Which types of cubic operator raise the lower bound

Example 1: OF at 1.30 Å (doublet), in 6-31G

OF, with its nuclei 1.30 Å apart along z. We keep 13 electrons in 16 localized ROHF/6-31G orbitals of the doublet, and freeze 4 core electrons. Filled in Hartree–Fock: 1 = s(O), 2 = px(O), 3 = σ(O–F), 4 = s(F), 5 = py(F), 6 = px(F). Half filled: 7 = py(O). Empty: 8 = σ*(O–F). Outer (empty, and beyond the valence shells): 9–12 = s, px, py, pz on O; 13–16 = s, px, py, pz on F.

H is the Hamiltonian in these orbitals, defined by its integrals rounded to doubles, and E₀ is its lowest doublet energy, in this finite basis and not the continuum. Energies are in millihartree, measured from the Hartree–Fock energy, rounded to −174.07182 hartree. Hartree–Fock means the solution that our iterations reach, which need not be the lowest. Bounds are proved, rounding errors included, and other numbers are only computed. The bounds are rounded outwards, and the windows between them come from the printed numbers, as do percentages. A solve can stop short of its optimum, usually by under 0.1 millihartree, so two solves of the same program can differ slightly.

A lower bound L comes from a semidefinite program that writes H − L as a sum of squares, plus terms that vanish at this electron number and spin. The P, Q and G conditions supply the squares O†O in which O is a sum of terms a_p a_q (P), of terms a†_p a†_q (Q), or of terms a†_p a_q and a constant (G). The T2′ condition supplies (C + u)†(C + u) + (C + v)(C + v)†, whose three-body parts cancel. Here C is a sum of cubic terms a†_p a_q a_r, and u and v are sums of single annihilators. We take the state with S_z = S, and use the terms of T2′ that change S_z by ½. The dual program minimizes the energy over one- and two-electron density matrices that give the vanishing terms a zero mean and no allowed square a negative one. No real state need have these relaxed density matrices. A square's mean is a quadratic form in its coefficients, so each condition says that this form's matrix has no negative eigenvalue. To write it, we normal-order the terms with respect to Hartree–Fock, and count distinct products of spin-orbital operators as orthonormal.

An upper bound comes from a trial state, for which we try two or more choices of orbitals and starting point, suggested by a rough solve with T2′, and keep the most promising. Apart from the bound, we compute the state's second-order perturbation correction, from a random sample of its terms if there are too many to sum.

A selected-CI trial state of about 500,000 determinants in localized orbitals gives E₀ ≤ −234.7, and second-order perturbation theory would lower its energy by 0.05. P, Q and G give E₀ ≥ −284.9, so the window between the bounds is 50.2 wide.

The whole T2′ matrix has rows for 16³ = 4096 index triples pqr. It gives E₀ ≥ −236.9, a window of 2.2. We now build it up by type, with u and v ranging over all orbitals. We sort the orbitals into classes: f = 1–6 (filled); h = 7 (half filled); e = 8 (empty valence); o = 9–16 (outer). A pattern such as o†fo stands for the terms a†_p a_q a_r with p in o, one of q and r in f and the other in o, and ∗ is any orbital. Each round tries adding each of several patterns, and keeps the one that gains most per new triple. We stop after 11 rounds, or sooner if we have 94% of the whole matrix's gain or fewer than three candidates.

Before trying a change, we find the lowest and the fifth-lowest eigenvalue of the enlarged T2′ matrix at the present relaxed density matrices, in thousandths. A negative eigenvalue is a violation, and any above −0.05 is shown as 0.

We consider the patterns with at most one ∗. A round's candidates are those that hold under 45% of all triples and would add something, counting as one any that would add the same triples. If that makes 20 or more, we cut them down to those that would add at least 10% to our triples, or at least 2% of all triples. If there are more than twelve candidates, we make a quick estimate of the lowest eigenvalue with each, and try the seven with the lowest ratio of that to (new triples)^0.6, and four others at random.

Round 1. We try 11 of the 66 candidates.
pattern | new triples | lowest eigenvalue | fifth
f†ff | 216 | −1.0 | −0.6
f†f∗ | 936 | −5.5 | −3.5
f†hh | 6 | 0 | 0
f†h∗ | 186 | −2.3 | 0
f†o∗ | 1152 | −4.3 | −2.6
h†o∗ | 192 | −1.2 | 0
e†fo | 96 | −0.8 | 0
e†he | 2 | 0 | 0
∗†ff | 576 | −4.4 | −2.8
∗†fh | 192 | −4.7 | −0.3
∗†hh | 16 | 0 | 0
Gains (here and below, from the unrounded bounds), largest first: ∗†ff 4.8, f†f∗ 3.7, f†o∗ 2.9, ∗†fh 0.09, f†h∗ 0.06, f†ff 0.02, e†fo 0.02, h†o∗ 0.01, f†hh 0.00, e†he 0.00, ∗†hh 0.00.
We add ∗†ff, which makes 576 triples and gives E₀ ≥ −280.0, a window of 45.3.

Round 2, with ∗†ff. We try 11 of the 34 candidates.
pattern | new triples | lowest eigenvalue | fifth
f†fh | 72 | −4.0 | −1.0
f†fe | 72 | −3.5 | −1.8
f†ho | 96 | −0.9 | −0.2
f†h∗ | 186 | −6.7 | −1.7
h†o∗ | 192 | −2.5 | −1.6
o†fh | 96 | −3.6 | −2.2
o†eo | 128 | −4.4 | −0.4
o†e∗ | 248 | −5.2 | −1.1
o†oo | 512 | −1.5 | −1.1
∗†fh | 192 | −6.6 | −4.3
∗†eo | 256 | −4.7 | −1.1
Gains, largest first: ∗†fh 8.1, o†fh 4.9, o†e∗ 2.4, h†o∗ 2.1, o†oo 2.0, ∗†eo 2.0, f†h∗ 1.6, f†fe 1.5, o†eo 1.0, f†fh 0.48, f†ho 0.35.
We add o†fh, which makes 672 triples and gives E₀ ≥ −275.1, a window of 40.4.

Round 3, with ∗†ff and o†fh. We try 11 of the 31 candidates.
pattern | new triples | lowest eigenvalue | fifth
f†fh | 72 | −4.2 | −1.1
f†fe | 72 | −3.9 | −1.6
f†h∗ | 186 | −6.4 | −1.6
f†e∗ | 186 | −4.4 | −2.9
f†oo | 384 | −2.6 | −1.3
o†f∗ | 864 | −4.3 | −3.8
o†ho | 128 | −1.4 | −0.4
o†eo | 128 | −3.9 | −0.5
o†e∗ | 248 | −5.1 | −1.9
∗†fh | 96 | −6.2 | −2.5
∗†fe | 192 | −5.2 | −2.5
Gains, largest first: o†f∗ 9.2, ∗†fe 4.7, o†e∗ 3.9, ∗†fh 3.1, f†e∗ 2.7, f†h∗ 2.3, f†fe 1.2, f†oo 1.1, o†eo 1.1, f†fh 0.97, o†ho 0.65.
We add ∗†fh, which makes 768 triples and gives E₀ ≥ −271.9, a window of 37.2.

Round 4, with ∗†ff, o†fh and ∗†fh. We try 11 of the 28 candidates.
pattern | new triples | lowest eigenvalue | fifth
f†f∗ | 648 | −10.6 | −3.5
f†ho | 96 | −0.5 | −0.3
f†h∗ | 114 | −7.7 | −0.7
f†e∗ | 186 | −7.8 | −4.3
h†o∗ | 192 | −1.9 | −1.2
e†fo | 96 | −2.1 | −1.0
o†ho | 128 | −3.5 | −1.9
o†eo | 128 | −4.4 | −0.6
o†e∗ | 248 | −5.3 | −2.1
o†oo | 512 | −2.2 | −1.1
∗†fe | 192 | −8.6 | −3.7
Gains, largest first: f†f∗ 7.7, ∗†fe 5.5, o†e∗ 4.7, f†e∗ 3.2, o†oo 3.0, o†ho 2.0, h†o∗ 1.5, e†fo 1.2, o†eo 1.2, f†h∗ 1.1, f†ho 0.36.
We add ∗†fe, which makes 960 triples and gives E₀ ≥ −266.4, a window of 31.7.

Round 5, with ∗†ff, o†fh, ∗†fh and ∗†fe. We try 11 of the 22 candidates.
pattern | new triples | lowest eigenvalue | fifth
f†ho | 96 | −0.5 | −0.3
f†h∗ | 114 | −4.3 | −0.9
f†e∗ | 114 | −7.9 | −1.0
f†o∗ | 1152 | −7.4 | −3.7
h†fo | 96 | −1.4 | −0.5
o†ho | 128 | −3.3 | −1.8
o†h∗ | 152 | −3.9 | −2.2
o†eo | 128 | −5.5 | −2.4
o†e∗ | 152 | −5.6 | −2.6
∗†ho | 256 | −3.3 | −2.0
∗†eo | 256 | −5.8 | −2.7
Gains, largest first: f†o∗ 11.2, o†h∗ 6.4, ∗†eo 6.0, o†e∗ 5.3, o†eo 4.3, ∗†ho 4.2, o†ho 2.5, f†e∗ 2.0, f†h∗ 1.2, h†fo 0.60, f†ho 0.41.
We add o†h∗, which makes 1112 triples and gives E₀ ≥ −260.0, a window of 25.3.

Round 6, with ∗†ff, o†fh, ∗†fh, ∗†fe and o†h∗. We try 11 of the 20 candidates.
pattern | new triples | lowest eigenvalue | fifth
f†fo | 576 | −2.5 | −1.5
f†h∗ | 114 | −3.8 | −1.2
f†eo | 96 | −0.9 | −0.5
f†e∗ | 114 | −7.6 | −1.2
h†o∗ | 192 | −1.7 | −0.8
e†fo | 96 | −1.5 | −1.1
o†fo | 768 | −5.2 | −2.9
o†eo | 128 | −5.1 | −1.9
o†e∗ | 136 | −5.1 | −2.1
o†oo | 512 | −1.4 | −0.9
∗†eo | 256 | −5.3 | −2.1
Gains, largest first: o†fo 8.9, ∗†eo 6.0, f†fo 5.1, o†e∗ 4.2, o†eo 3.9, f†e∗ 2.6, e†fo 2.1, h†o∗ 1.9, f†h∗ 1.8, o†oo 1.3, f†eo 1.0.
We add o†e∗, which makes 1248 triples and gives E₀ ≥ −255.9, a window of 21.2.

Round 7, with ∗†ff, o†fh, ∗†fh, ∗†fe, o†h∗ and o†e∗. We try 11 of the 18 candidates.
pattern | new triples | lowest eigenvalue | fifth
f†fo | 576 | −1.9 | −1.3
f†ho | 96 | −0.5 | −0.1
f†h∗ | 114 | −2.4 | −0.8
f†eo | 96 | −0.6 | −0.3
f†e∗ | 114 | −2.0 | −0.9
f†oo | 384 | −2.4 | −1.4
f†o∗ | 1152 | −5.5 | −2.6
e†fo | 96 | −1.2 | −0.7
o†fo | 768 | −4.1 | −2.5
o†o∗ | 1280 | −4.3 | −2.8
∗†fo | 1536 | −6.0 | −3.1
Gains, largest first: ∗†fo 12.1, f†o∗ 8.8, o†o∗ 8.3, o†fo 7.6, f†fo 4.4, f†e∗ 2.1, f†oo 1.9, e†fo 1.7, f†h∗ 1.3, f†eo 1.1, f†ho 0.48.
We add f†e∗, which makes 1362 triples and gives E₀ ≥ −253.7, a window of 19.0.

Round 8, with ∗†ff, o†fh, ∗†fh, ∗†fe, o†h∗, o†e∗ and f†e∗. We try 11 of the 15 candidates.
pattern | new triples | lowest eigenvalue | fifth
f†fo | 576 | −1.4 | −1.3
f†h∗ | 102 | −1.6 | −0.7
f†oo | 384 | −2.4 | −1.8
f†o∗ | 1056 | −4.7 | −2.5
h†o∗ | 192 | −1.2 | −0.7
e†fo | 96 | −0.9 | −0.7
e†o∗ | 192 | −1.5 | −0.8
o†fo | 768 | −3.6 | −2.6
∗†fo | 1536 | −5.3 | −2.9
∗†ho | 128 | −1.4 | −0.5
∗†oo | 1024 | −3.1 | −2.3
Gains, largest first: ∗†fo 12.0, o†fo 8.6, f†o∗ 8.4, ∗†oo 5.6, f†fo 4.2, f†oo 3.6, h†o∗ 2.4, e†o∗ 2.4, e†fo 1.5, ∗†ho 1.4, f†h∗ 1.1.
We add e†fo, which makes 1458 triples and gives E₀ ≥ −252.2, a window of 17.5.

Round 9, with ∗†ff, o†fh, ∗†fh, ∗†fe, o†h∗, o†e∗, f†e∗ and e†fo. We try 11 of the 14 candidates.
pattern | new triples | lowest eigenvalue | fifth
f†fo | 576 | −1.4 | −1.0
f†ho | 96 | −1.0 | −0.2
f†h∗ | 102 | −1.6 | −0.5
f†oo | 384 | −2.0 | −1.7
f†o∗ | 1056 | −4.0 | −2.0
h†fo | 96 | −0.6 | −0.3
e†o∗ | 96 | −0.8 | −0.3
o†fo | 768 | −3.4 | −2.4
∗†fo | 1440 | −4.8 | −2.7
∗†ho | 128 | −1.4 | −0.4
∗†oo | 1024 | −2.7 | −2.1
Gains, largest first: ∗†fo 10.5, o†fo 7.8, f†o∗ 7.6, ∗†oo 5.1, f†fo 3.9, f†oo 3.3, ∗†ho 1.3, f†h∗ 1.1, e†o∗ 0.88, h†fo 0.73, f†ho 0.53.
We add f†h∗, which makes 1560 triples and gives E₀ ≥ −251.1, a window of 16.4.

Round 10, with ∗†ff, o†fh, ∗†fh, ∗†fe, o†h∗, o†e∗, f†e∗, e†fo and f†h∗.
pattern | new triples | lowest eigenvalue | fifth
f†fo | 576 | −1.2 | −1.1
f†oo | 384 | −2.0 | −1.7
f†o∗ | 960 | −3.8 | −2.0
h†fo | 96 | −0.3 | −0.2
h†o∗ | 192 | −1.0 | −0.5
e†o∗ | 96 | −0.6 | −0.3
o†fo | 768 | −3.3 | −2.3
o†oo | 512 | −0.8 | −0.5
o†o∗ | 1280 | −3.5 | −2.4
∗†fo | 1440 | −4.7 | −2.5
∗†oo | 1024 | −2.7 | −2.2
Gains, largest first: ∗†fo 10.4, o†o∗ 8.4, o†fo 7.9, f†o∗ 7.1, ∗†oo 5.4, f†fo 3.7, f†oo 3.5, h†o∗ 2.0, o†oo 0.99, e†o∗ 0.83, h†fo 0.51.
We add h†o∗, which makes 1752 triples and gives E₀ ≥ −249.2, a window of 14.5.

Round 11, with ∗†ff, o†fh, ∗†fh, ∗†fe, o†h∗, o†e∗, f†e∗, e†fo, f†h∗ and h†o∗.
pattern | new triples | lowest eigenvalue | fifth
f†fo | 576 | −1.3 | −1.0
f†oo | 384 | −2.2 | −1.8
f†o∗ | 960 | −3.9 | −2.0
e†o∗ | 96 | −0.6 | −0.2
o†fo | 768 | −3.2 | −2.2
o†oo | 512 | −0.6 | −0.4
o†o∗ | 1280 | −3.4 | −2.4
∗†fo | 1344 | −4.3 | −2.4
∗†oo | 960 | −2.6 | −2.1
Gains, largest first: ∗†fo 9.4, f†o∗ 8.1, o†o∗ 8.0, o†fo 7.6, ∗†oo 5.0, f†oo 4.0, f†fo 3.5, o†oo 0.87, e†o∗ 0.61.
We add f†oo, which makes 2136 triples and gives E₀ ≥ −245.2, a window of 10.5.

So 52% of the triples gain 39.7 of the possible 48.0, or 83%.

Example 2: H₉⁻ on a square lattice with spacing 1.20 Å (triplet), in 6-31G

The definitions and methods carry over from above, with every symbol now referring to this example.

H₉⁻, on the sites (0,2), (1,1), (1,2), (1,3), (1,4), (2,0), (2,1), (2,2), (3,2) of a square lattice with spacing 1.20 Å. Its nuclei are fixed at these points, in Å:
H1 −1.532 0.822 0
H2 −0.918 −0.761 0
H3 −0.434 0.337 0
H4 0.05 1.435 0
H5 0.534 2.533 0
H6 −0.305 −2.343 0
H7 0.179 −1.245 0
H8 0.664 −0.147 0
H9 1.762 −0.631 0
We keep all 10 electrons in 18 localized ROHF/6-31G orbitals of the triplet. Filled in Hartree–Fock: 1 = σ(H1–H3–H2), 2 = σ(H4–H5), 3 = σ(H6–H7), 4 = σ(H8–H9). Half filled: 5 = s(H1) + s(H9), 6 = s(H2) − s(H6). Empty: 7 = σ*(H3–H4–H5), 8 = σ*(H3–H8–H9), 9 = σ*(H6–H7). Outer (empty, and beyond the valence shells): 10 = s on H1; 11 = s on H2; 12 = s on H3; 13 = s on H4; 14 = s on H5; 15 = s on H6; 16 = s on H7; 17 = s on H8; 18 = s on H9.

H is the Hamiltonian in these orbitals, defined by its integrals rounded to doubles, and E₀ is its lowest triplet energy, in this finite basis and not the continuum. Energies are in millihartree, measured from the Hartree–Fock energy, rounded to −4.60623 hartree.

A selected-CI trial state of about 1 million determinants in localized orbitals gives E₀ ≤ −146.8, and second-order perturbation theory would lower its energy by 0.06. P, Q and G give E₀ ≥ −182.4, so the window between the bounds is 35.6 wide.

The whole T2′ matrix has rows for 18³ = 5832 index triples pqr. It gives E₀ ≥ −148.4, a window of 1.6. We now build it up by type, with u and v ranging over all orbitals. We sort the orbitals into classes: f = 1–4 (filled); h = 5, 6 (half filled); e = 7–9 (empty valence); o = 10–18 (outer).

We consider the patterns with at most one ∗.

Round 1. We try 11 of the 66 candidates.
pattern | new triples | lowest eigenvalue | fifth
f†h∗ | 272 | −7.2 | −2.7
f†ee | 36 | −2.4 | 0
f†e∗ | 396 | −14.3 | −5.2
f†oo | 324 | 0 | 0
h†h∗ | 136 | −5.5 | −1.2
e†fe | 72 | −1.1 | 0
e†f∗ | 384 | −16.6 | −4.3
e†h∗ | 204 | −7.4 | −1.0
o†ff | 144 | 0 | 0
∗†fh | 288 | −12.8 | −3.0
∗†fo | 1296 | −0.2 | 0
Gains (here and below, from the unrounded bounds), largest first: f†e∗ 2.5, e†f∗ 2.3, ∗†fh 0.63, f†h∗ 0.24, e†h∗ 0.13, f†ee 0.07, h†h∗ 0.02, e†fe 0.01, f†oo 0.00, o†ff 0.00, ∗†fo 0.00.
We add f†e∗, which makes 396 triples and gives E₀ ≥ −179.8, a window of 33.0.

Round 2, with f†e∗. We try 11 of the 51 candidates.
pattern | new triples | lowest eigenvalue | fifth
f†fh | 64 | −7.6 | −5.2
h†fo | 144 | −1.5 | −1.0
h†h∗ | 136 | −16.6 | −8.0
h†eo | 108 | −1.4 | −0.7
h†e∗ | 198 | −18.7 | −7.2
e†fh | 48 | −6.5 | −2.5
e†h∗ | 204 | −13.0 | −8.0
o†fe | 216 | −1.2 | −0.6
∗†fh | 288 | −16.6 | −12.2
∗†he | 168 | −12.1 | −5.2
∗†eo | 756 | −2.6 | −1.9
Gains, largest first: ∗†fh 5.8, h†e∗ 4.4, h†h∗ 3.4, e†h∗ 2.8, ∗†he 2.0, f†fh 1.5, ∗†eo 1.1, e†fh 0.84, h†fo 0.43, h†eo 0.38, o†fe 0.27.
We add h†h∗, which makes 532 triples and gives E₀ ≥ −176.4, a window of 29.6.

Round 3, with f†e∗ and h†h∗. We try 11 of the 46 candidates.
pattern | new triples | lowest eigenvalue | fifth
f†ff | 64 | −8.4 | −4.8
f†fh | 64 | −6.5 | −4.3
h†e∗ | 174 | −11.2 | −6.5
e†fe | 72 | −5.9 | −3.7
e†f∗ | 384 | −14.3 | −8.8
e†h∗ | 204 | −10.5 | −7.1
o†fh | 144 | −1.3 | −0.7
o†e∗ | 891 | −2.9 | −2.4
∗†fh | 256 | −11.9 | −7.6
∗†fe | 336 | −9.6 | −6.6
∗†ee | 126 | −8.7 | −4.3
Gains, largest first: e†f∗ 6.0, ∗†fh 4.2, h†e∗ 4.1, ∗†fe 4.1, e†h∗ 3.5, ∗†ee 2.7, o†e∗ 2.3, f†ff 1.8, e†fe 1.8, f†fh 1.6, o†fh 0.34.
We add f†ff, which makes 596 triples and gives E₀ ≥ −174.6, a window of 27.8.

Round 4, with f†e∗, h†h∗ and f†ff. We try 11 of the 45 candidates.
pattern | new triples | lowest eigenvalue | fifth
f†fh | 64 | −4.9 | −3.5
f†fo | 288 | −1.5 | −1.2
h†fo | 144 | −1.7 | −1.1
h†e∗ | 174 | −11.7 | −6.3
e†fe | 72 | −5.1 | −3.2
e†h∗ | 204 | −9.2 | −6.7
o†ee | 81 | −0.8 | −0.6
∗†fh | 256 | −10.1 | −6.1
∗†fe | 336 | −9.5 | −6.5
∗†hh | 64 | −4.0 | −2.5
∗†ee | 126 | −7.7 | −4.1
Gains, largest first: ∗†fe 4.5, h†e∗ 4.4, ∗†fh 4.1, e†h∗ 3.8, ∗†ee 2.6, e†fe 1.8, f†fh 1.5, ∗†hh 0.97, h†fo 0.75, f†fo 0.71, o†ee 0.30.
We add h†e∗, which makes 770 triples and gives E₀ ≥ −170.2, a window of 23.4.

Round 5, with f†e∗, h†h∗, f†ff and h†e∗. We try 11 of the 40 candidates.
pattern | new triples | lowest eigenvalue | fifth
f†h∗ | 224 | −5.7 | −4.8
h†oo | 162 | −1.5 | −0.5
e†fo | 216 | −1.8 | −1.5
e†f∗ | 384 | −7.9 | −6.1
e†h∗ | 204 | −6.1 | −3.3
e†e∗ | 297 | −6.5 | −5.1
o†fo | 648 | −2.6 | −2.2
∗†ff | 224 | −5.3 | −3.4
∗†fh | 256 | −5.7 | −3.4
∗†ee | 108 | −3.2 | −2.0
∗†eo | 648 | −2.4 | −1.2
Gains, largest first: e†f∗ 5.2, e†e∗ 4.1, f†h∗ 3.0, o†fo 2.9, ∗†fh 2.9, e†h∗ 2.8, ∗†ff 2.5, ∗†eo 1.6, e†fo 1.2, ∗†ee 1.2, h†oo 0.71.
We add e†e∗, which makes 1067 triples and gives E₀ ≥ −166.1, a window of 19.3.

Round 6, with f†e∗, h†h∗, f†ff, h†e∗ and e†e∗. We try 11 of the 33 candidates.
pattern | new triples | lowest eigenvalue | fifth
f†f∗ | 352 | −2.6 | −1.7
f†ho | 144 | −2.2 | −1.3
f†h∗ | 224 | −4.9 | −3.8
f†o∗ | 756 | −4.1 | −3.2
e†fo | 216 | −1.3 | −1.1
e†f∗ | 312 | −4.4 | −2.5
e†h∗ | 168 | −3.0 | −1.9
o†ff | 144 | −1.2 | −0.7
∗†ff | 224 | −3.7 | −2.2
∗†fh | 256 | −4.2 | −2.5
∗†oo | 1458 | −2.5 | −2.0
Gains, largest first: f†o∗ 3.9, ∗†oo 3.2, f†h∗ 2.9, e†f∗ 2.9, ∗†ff 2.7, ∗†fh 2.7, e†h∗ 1.9, f†f∗ 1.6, f†ho 1.2, e†fo 1.0, o†ff 0.70.
We add f†h∗, which makes 1291 triples and gives E₀ ≥ −163.2, a window of 16.4.

Round 7, with f†e∗, h†h∗, f†ff, h†e∗, e†e∗ and f†h∗. We try 11 of the 28 candidates.
pattern | new triples | lowest eigenvalue | fifth
f†oo | 324 | −2.4 | −1.7
f†o∗ | 612 | −2.7 | −2.0
h†f∗ | 176 | −1.1 | −0.8
e†f∗ | 312 | −3.5 | −1.9
e†h∗ | 168 | −2.3 | −1.5
o†fh | 144 | −1.1 | −0.7
o†fo | 648 | −1.8 | −1.4
o†h∗ | 612 | −1.7 | −1.4
o†e∗ | 891 | −2.4 | −1.7
∗†ff | 224 | −2.9 | −1.5
∗†fh | 192 | −2.9 | −1.5
Gains, largest first: o†e∗ 3.3, f†o∗ 3.2, o†fo 2.8, ∗†ff 2.5, f†oo 2.5, e†f∗ 2.4, o†h∗ 2.4, ∗†fh 1.7, e†h∗ 1.5, h†f∗ 0.85, o†fh 0.67.
We add ∗†ff, which makes 1515 triples and gives E₀ ≥ −160.7, a window of 13.9.

Round 8, with f†e∗, h†h∗, f†ff, h†e∗, e†e∗, f†h∗ and ∗†ff. We try 11 of the 25 candidates.
pattern | new triples | lowest eigenvalue | fifth
f†oo | 324 | −1.9 | −1.5
h†oo | 162 | −1.2 | −0.4
h†o∗ | 306 | −1.6 | −0.8
e†fo | 216 | −0.7 | −0.5
e†f∗ | 264 | −2.5 | −1.3
e†h∗ | 168 | −2.8 | −1.9
e†o∗ | 567 | −1.1 | −1.0
o†fh | 144 | −1.1 | −0.9
o†fe | 216 | −0.6 | −0.4
o†h∗ | 612 | −1.7 | −1.3
∗†fh | 192 | −3.4 | −1.9
Gains, largest first: ∗†fh 4.0, o†h∗ 3.2, f†oo 2.3, e†f∗ 2.1, e†h∗ 2.1, e†o∗ 1.6, o†fh 1.6, h†o∗ 1.2, h†oo 0.75, e†fo 0.72, o†fe 0.66.
We add ∗†fh, which makes 1707 triples and gives E₀ ≥ −156.6, a window of 9.8.

Round 9, with f†e∗, h†h∗, f†ff, h†e∗, e†e∗, f†h∗, ∗†ff and ∗†fh. We try 11 of the 22 candidates.
pattern | new triples | lowest eigenvalue | fifth
f†oo | 324 | −1.7 | −1.3
f†o∗ | 612 | −1.8 | −1.5
h†oo | 162 | −0.8 | −0.3
h†o∗ | 306 | −1.1 | −0.5
e†fo | 216 | −0.6 | −0.5
e†h∗ | 120 | −1.6 | −0.8
o†fo | 648 | −1.7 | −1.4
o†ho | 324 | −1.1 | −0.7
o†eo | 486 | −1.4 | −1.0
o†o∗ | 2187 | −2.1 | −1.8
∗†ho | 432 | −1.3 | −0.8
Gains, largest first: o†o∗ 5.2, o†fo 3.2, f†o∗ 2.6, f†oo 2.0, o†eo 1.7, ∗†ho 1.6, o†ho 1.2, h†o∗ 0.92, e†h∗ 0.84, e†fo 0.71, h†oo 0.48.
We add e†h∗, which makes 1827 triples and gives E₀ ≥ −155.8, a window of 9.0.

Round 10, with f†e∗, h†h∗, f†ff, h†e∗, e†e∗, f†h∗, ∗†ff, ∗†fh and e†h∗. We try 11 of the 20 candidates.
pattern | new triples | lowest eigenvalue | fifth
f†oo | 324 | −1.6 | −1.2
f†o∗ | 612 | −1.7 | −1.4
h†oo | 162 | −0.8 | −0.3
e†fo | 216 | −0.7 | −0.5
e†o∗ | 459 | −0.8 | −0.7
o†fo | 648 | −1.7 | −1.4
o†ho | 324 | −1.2 | −0.7
o†h∗ | 468 | −1.4 | −1.0
o†eo | 486 | −1.4 | −1.0
o†oo | 729 | −0.5 | −0.4
o†o∗ | 2187 | −2.1 | −1.8
Gains, largest first: o†o∗ 5.1, o†fo 3.2, f†o∗ 2.4, o†h∗ 2.1, f†oo 1.8, o†eo 1.5, o†ho 1.4, e†o∗ 1.1, o†oo 0.93, e†fo 0.65, h†oo 0.46.
We add f†oo, which makes 2151 triples and gives E₀ ≥ −154.0, a window of 7.2.

Round 11, with f†e∗, h†h∗, f†ff, h†e∗, e†e∗, f†h∗, ∗†ff, ∗†fh, e†h∗ and f†oo. We try 11 of the 18 candidates.
pattern | new triples | lowest eigenvalue | fifth
h†oo | 162 | −0.8 | −0.2
h†o∗ | 306 | −1.0 | −0.4
e†fo | 216 | −0.6 | −0.4
o†fe | 216 | −0.7 | −0.5
o†fo | 648 | −1.2 | −0.9
o†f∗ | 864 | −1.3 | −1.0
o†ho | 324 | −1.1 | −0.6
o†h∗ | 468 | −1.2 | −0.9
o†eo | 486 | −1.2 | −0.7
o†oo | 729 | −0.5 | −0.3
∗†oo | 1134 | −1.1 | −0.6
Gains, largest first: o†f∗ 2.8, o†fo 2.2, o†h∗ 1.7, ∗†oo 1.5, o†eo 1.2, o†ho 1.1, o†fe 0.92, o†oo 0.84, h†o∗ 0.77, e†fo 0.55, h†oo 0.43.
We add o†fe, which makes 2367 triples and gives E₀ ≥ −153.1, a window of 6.3.

So 41% of the triples gain 29.3 of the possible 34.0, or 86%.

Example 3: the triplet CH₂Ge (SMILES [CH2]=[Ge]) with its C–Ge bond stretched to 2.20 Å, in 6-31G

The definitions and methods carry over from above, with every symbol now referring to this example.

The triplet CH₂Ge (SMILES [CH2]=[Ge]), with its C–Ge bond stretched from 1.97 to 2.20 Å. Its nuclei are fixed at these points, in Å:
C 0 0 1.729
Ge 0 0 −0.471
H3 0 −0.895 2.345
H4 0 0.895 2.345
We keep 10 electrons in 25 localized ROHF/6-31G orbitals of the triplet, and freeze 30 core electrons. Filled in Hartree–Fock: 1 = σ(C–Ge), 2 = σ(C–H3), 3 = σ(C–H4), 4 = s(Ge). Half filled: 5 = px(C), 6 = py(Ge). Empty: 7 = σ*(C–Ge), 8 = σ*(C–H3), 9 = σ*(C–H4), 10 = px(Ge). Outer (empty, and beyond the valence shells): 11–14 = s, px, py, pz on C; 15–23 = s, px, py, pz, dxy, dyz, dz², dxz, dx²−y² on Ge; 24 = s on H3; 25 = s on H4.

H is the Hamiltonian in these orbitals, defined by its integrals rounded to doubles, and E₀ is its lowest triplet energy, in this finite basis and not the continuum. Energies are in millihartree, measured from the Hartree–Fock energy, rounded to −2113.94906 hartree.

A selected-CI trial state of about 1.8 million determinants in localized orbitals gives E₀ ≤ −136.6, and second-order perturbation theory would lower its energy by 0.06. P, Q and G give E₀ ≥ −176.1, so the window between the bounds is 39.5 wide.

The whole T2′ matrix has rows for 25³ = 15625 index triples pqr. It gives E₀ ≥ −138.0, a window of 1.4. We now build it up by type, with u and v ranging over all orbitals. We sort the orbitals into classes: c = 1, 4, 7, 10 (most correlated, with an occupation in the trial state more than 0.04 from Hartree–Fock's); f = 2, 3 (other filled); h = 5, 6 (half filled); e = 8, 9, 11–25 (other empty). A pattern such as e†ce stands for the terms a†_p a_q a_r with p in e, one of q and r in c and the other in e, and ∗ is any orbital.

We consider the patterns with at most one ∗.

Round 1. We try 11 of the 64 candidates.
pattern | new triples | lowest eigenvalue | fifth
c†cc | 64 | −8.5 | −5.4
c†ch | 64 | −6.0 | −1.4
c†ce | 544 | −0.1 | 0
c†c∗ | 736 | −12.8 | −10.2
c†h∗ | 384 | −7.6 | −4.3
f†ff | 8 | 0 | 0
h†cc | 32 | −1.9 | 0
e†he | 1156 | −1.0 | 0
∗†cc | 400 | −10.9 | −8.9
∗†ch | 400 | −8.2 | −3.5
∗†ff | 100 | −0.3 | 0
Gains (here and below, from the unrounded bounds), largest first: c†c∗ 1.9, ∗†cc 1.3, c†cc 0.39, ∗†ch 0.26, c†h∗ 0.23, c†ch 0.05, e†he 0.01, c†ce 0.00, f†ff 0.00, h†cc 0.00, ∗†ff 0.00.
We add c†cc, which makes 64 triples and gives E₀ ≥ −175.7, a window of 39.1.

Round 2, with c†cc. We try 11 of the 63 candidates.
pattern | new triples | lowest eigenvalue | fifth
c†ch | 64 | −7.0 | −5.2
c†hh | 16 | −2.0 | −0.2
f†ce | 272 | −1.9 | −0.2
f†fe | 136 | −1.2 | −0.1
h†cc | 32 | −5.1 | −2.9
h†ch | 32 | −10.7 | −4.1
h†c∗ | 368 | −15.5 | −8.9
h†f∗ | 192 | −2.8 | −1.2
h†h∗ | 192 | −11.3 | −5.0
e†ff | 68 | −1.4 | 0
∗†ch | 400 | −16.5 | −11.0
Gains, largest first: ∗†ch 2.0, h†c∗ 1.8, h†h∗ 0.77, h†ch 0.57, c†ch 0.48, h†cc 0.26, h†f∗ 0.09, f†ce 0.07, c†hh 0.05, f†fe 0.04, e†ff 0.04.
We add h†ch, which makes 96 triples and gives E₀ ≥ −175.2, a window of 38.6.

Round 3, with c†cc and h†ch. We try 11 of the 58 candidates.
pattern | new triples | lowest eigenvalue | fifth
c†ch | 64 | −8.3 | −5.8
c†fe | 272 | −4.0 | −1.8
c†hh | 16 | −4.1 | −0.2
c†he | 272 | −2.2 | −0.4
c†h∗ | 384 | −11.5 | −7.9
f†cf | 32 | −2.8 | −0.6
f†he | 136 | −0.2 | 0
h†cc | 32 | −8.6 | −2.9
h†c∗ | 336 | −11.8 | −5.3
e†ff | 68 | −4.0 | −0.1
∗†ch | 368 | −10.5 | −7.7
Gains, largest first: c†h∗ 1.5, ∗†ch 1.4, h†c∗ 1.2, c†ch 0.75, h†cc 0.56, e†ff 0.25, c†he 0.20, c†fe 0.19, f†cf 0.14, c†hh 0.12, f†he 0.02.
We add h†cc, which makes 128 triples and gives E₀ ≥ −174.6, a window of 38.0.

Round 4, with c†cc, h†ch and h†cc. We try 11 of the 57 candidates.
pattern | new triples | lowest eigenvalue | fifth
c†ch | 64 | −3.8 | −3.3
c†fh | 32 | −1.9 | −0.1
c†hh | 16 | −2.0 | −0.5
f†cf | 32 | −2.6 | −0.9
f†ch | 32 | −3.0 | −0.6
f†c∗ | 368 | −8.8 | −4.5
f†fe | 136 | −3.1 | −0.3
h†fh | 16 | −1.0 | −0.2
e†ff | 68 | −4.2 | −0.2
e†fh | 136 | −1.6 | −0.2
∗†ff | 100 | −4.8 | −0.6
Gains, largest first: f†c∗ 1.0, c†ch 0.53, ∗†ff 0.48, e†ff 0.31, f†fe 0.27, f†cf 0.20, f†ch 0.12, c†fh 0.11, c†hh 0.10, h†fh 0.10, e†fh 0.07.
We add c†ch, which makes 192 triples and gives E₀ ≥ −174.1, a window of 37.5.

Round 5, with c†cc, h†ch, h†cc and c†ch. We try 11 of the 52 candidates.
pattern | new triples | lowest eigenvalue | fifth
c†fh | 32 | −2.5 | −0.7
f†cf | 32 | −3.2 | −1.0
f†ch | 32 | −3.7 | −1.2
h†cf | 32 | −2.3 | −0.8
e†ce | 2312 | −5.9 | −4.1
e†c∗ | 3128 | −12.1 | −5.9
e†ff | 68 | −4.4 | −0.5
e†fe | 1156 | −5.2 | −1.7
∗†cc | 304 | −5.1 | −3.1
∗†ff | 100 | −5.1 | −1.8
∗†fh | 200 | −7.1 | −2.2
Gains, largest first: e†c∗ 6.9, e†ce 2.4, e†fe 1.6, ∗†cc 1.2, ∗†ff 0.99, ∗†fh 0.80, e†ff 0.59, f†cf 0.26, c†fh 0.19, f†ch 0.16, h†cf 0.16.
We add ∗†ff, which makes 292 triples and gives E₀ ≥ −173.1, a window of 36.5.

Round 6, with c†cc, h†ch, h†cc, c†ch and ∗†ff. We try 11 of the 50 candidates.
pattern | new triples | lowest eigenvalue | fifth
c†cf | 64 | −3.8 | −2.2
c†fh | 32 | −3.0 | −1.1
c†h∗ | 320 | −5.0 | −3.1
f†cf | 32 | −3.2 | −1.0
f†ch | 32 | −3.7 | −1.1
h†cf | 32 | −2.3 | −0.8
h†c∗ | 304 | −3.9 | −2.0
h†h∗ | 160 | −6.5 | −1.9
e†ce | 2312 | −5.9 | −3.8
e†ee | 4913 | −3.2 | −2.0
∗†fh | 200 | −7.5 | −3.3
Gains, largest first: e†ce 3.3, ∗†fh 2.4, e†ee 2.1, h†h∗ 1.6, c†h∗ 1.4, h†c∗ 0.97, c†cf 0.96, c†fh 0.53, f†cf 0.34, f†ch 0.25, h†cf 0.23.
We add c†fh, which makes 324 triples and gives E₀ ≥ −172.5, a window of 35.9.

Round 7, with c†cc, h†ch, h†cc, c†ch, ∗†ff and c†fh. We try 11 of the 45 candidates.
pattern | new triples | lowest eigenvalue | fifth
c†cf | 64 | −3.5 | −2.2
c†e∗ | 2244 | −12.1 | −7.3
f†c∗ | 368 | −9.4 | −4.1
f†h∗ | 192 | −5.1 | −3.7
h†f∗ | 184 | −6.5 | −3.0
h†he | 136 | −4.9 | −0.7
h†h∗ | 160 | −7.0 | −2.0
e†cc | 272 | −3.8 | −2.6
∗†ch | 304 | −4.8 | −2.6
∗†ce | 3400 | −12.9 | −6.5
∗†fh | 168 | −7.0 | −2.2
Gains, largest first: ∗†ce 8.7, c†e∗ 6.7, ∗†fh 1.9, f†c∗ 1.7, h†h∗ 1.7, e†cc 1.7, h†f∗ 1.6, ∗†ch 1.2, h†he 0.92, c†cf 0.83, f†h∗ 0.74.
We add c†cf, which makes 388 triples and gives E₀ ≥ −171.7, a window of 35.1.

Round 8, with c†cc, h†ch, h†cc, c†ch, ∗†ff, c†fh and c†cf. We try 11 of the 42 candidates.
pattern | new triples | lowest eigenvalue | fifth
f†c∗ | 368 | −8.1 | −3.3
f†f∗ | 184 | −3.5 | −2.6
f†he | 136 | −1.8 | −0.3
h†f∗ | 184 | −5.7 | −2.4
h†he | 136 | −4.5 | −1.0
h†h∗ | 160 | −6.1 | −2.9
h†e∗ | 1122 | −8.9 | −4.1
e†ce | 2312 | −5.2 | −3.5
e†fh | 136 | −3.7 | −1.4
∗†fh | 168 | −6.3 | −2.8
∗†hh | 100 | −3.7 | −2.6
Gains, largest first: e†ce 4.0, h†e∗ 3.2, ∗†fh 2.2, f†f∗ 1.8, h†h∗ 1.8, f†c∗ 1.7, h†f∗ 1.6, h†he 1.0, e†fh 0.95, ∗†hh 0.61, f†he 0.15.
We add ∗†fh, which makes 556 triples and gives E₀ ≥ −169.5, a window of 32.9.

Round 9, with c†cc, h†ch, h†cc, c†ch, ∗†ff, c†fh, c†cf and ∗†fh. We try 11 of the 40 candidates.
pattern | new triples | lowest eigenvalue | fifth
f†c∗ | 368 | −6.9 | −3.5
f†h∗ | 176 | −4.3 | −1.8
f†e∗ | 1122 | −8.4 | −5.2
h†ce | 272 | −2.5 | −1.2
h†fe | 136 | −3.5 | −1.2
h†f∗ | 168 | −3.7 | −1.9
e†cc | 272 | −5.0 | −2.9
e†cf | 272 | −4.0 | −2.2
e†c∗ | 3128 | −10.2 | −6.7
∗†cc | 304 | −5.2 | −3.3
∗†hh | 100 | −3.1 | −2.4
Gains, largest first: e†c∗ 14.6, f†e∗ 3.8, ∗†cc 3.1, e†cf 3.0, e†cc 2.8, f†c∗ 2.0, h†f∗ 0.86, h†ce 0.80, ∗†hh 0.70, f†h∗ 0.61, h†fe 0.40.
We add e†cf, which makes 828 triples and gives E₀ ≥ −166.5, a window of 29.9.

Round 10, with c†cc, h†ch, h†cc, c†ch, ∗†ff, c†fh, c†cf, ∗†fh and e†cf. We try 11 of the 36 candidates.
pattern | new triples | lowest eigenvalue | fifth
c†ee | 1156 | −6.4 | −1.8
f†c∗ | 368 | −5.8 | −3.2
f†he | 136 | −0.7 | −0.2
f†h∗ | 176 | −4.1 | −1.7
h†ce | 272 | −2.4 | −1.3
h†c∗ | 304 | −2.6 | −1.9
h†fe | 136 | −3.5 | −1.4
h†f∗ | 168 | −3.7 | −2.0
e†cc | 272 | −6.3 | −3.5
∗†cc | 304 | −6.7 | −3.5
∗†hh | 100 | −3.5 | −2.3
Gains, largest first: ∗†cc 4.5, e†cc 4.3, f†c∗ 1.9, h†c∗ 1.4, c†ee 1.1, h†f∗ 1.0, h†ce 0.86, ∗†hh 0.80, f†h∗ 0.65, h†fe 0.39, f†he 0.18.
We add e†cc, which makes 1100 triples and gives E₀ ≥ −162.3, a window of 25.7.

Round 11, with c†cc, h†ch, h†cc, c†ch, ∗†ff, c†fh, c†cf, ∗†fh, e†cf and e†cc. We try 11 of the 33 candidates.
pattern | new triples | lowest eigenvalue | fifth
c†ce | 544 | −3.5 | −2.7
c†he | 272 | −2.4 | −1.0
f†c∗ | 368 | −4.9 | −2.9
f†h∗ | 176 | −3.5 | −1.6
f†ee | 578 | −6.2 | −0.7
h†fe | 136 | −3.2 | −1.0
h†f∗ | 168 | −3.7 | −1.4
h†he | 136 | −2.9 | −0.8
h†h∗ | 144 | −3.1 | −2.0
e†ce | 2312 | −4.8 | −3.1
e†c∗ | 2584 | −5.4 | −3.7
Gains, largest first: e†c∗ 7.4, e†ce 4.2, c†ce 2.6, f†c∗ 1.6, h†h∗ 1.5, h†he 1.2, f†ee 1.1, h†f∗ 1.1, c†he 0.73, f†h∗ 0.69, h†fe 0.39.
We add h†h∗, which makes 1244 triples and gives E₀ ≥ −160.8, a window of 24.2.

So 8.0% of the triples gain 15.3 of the possible 38.1, or 40%.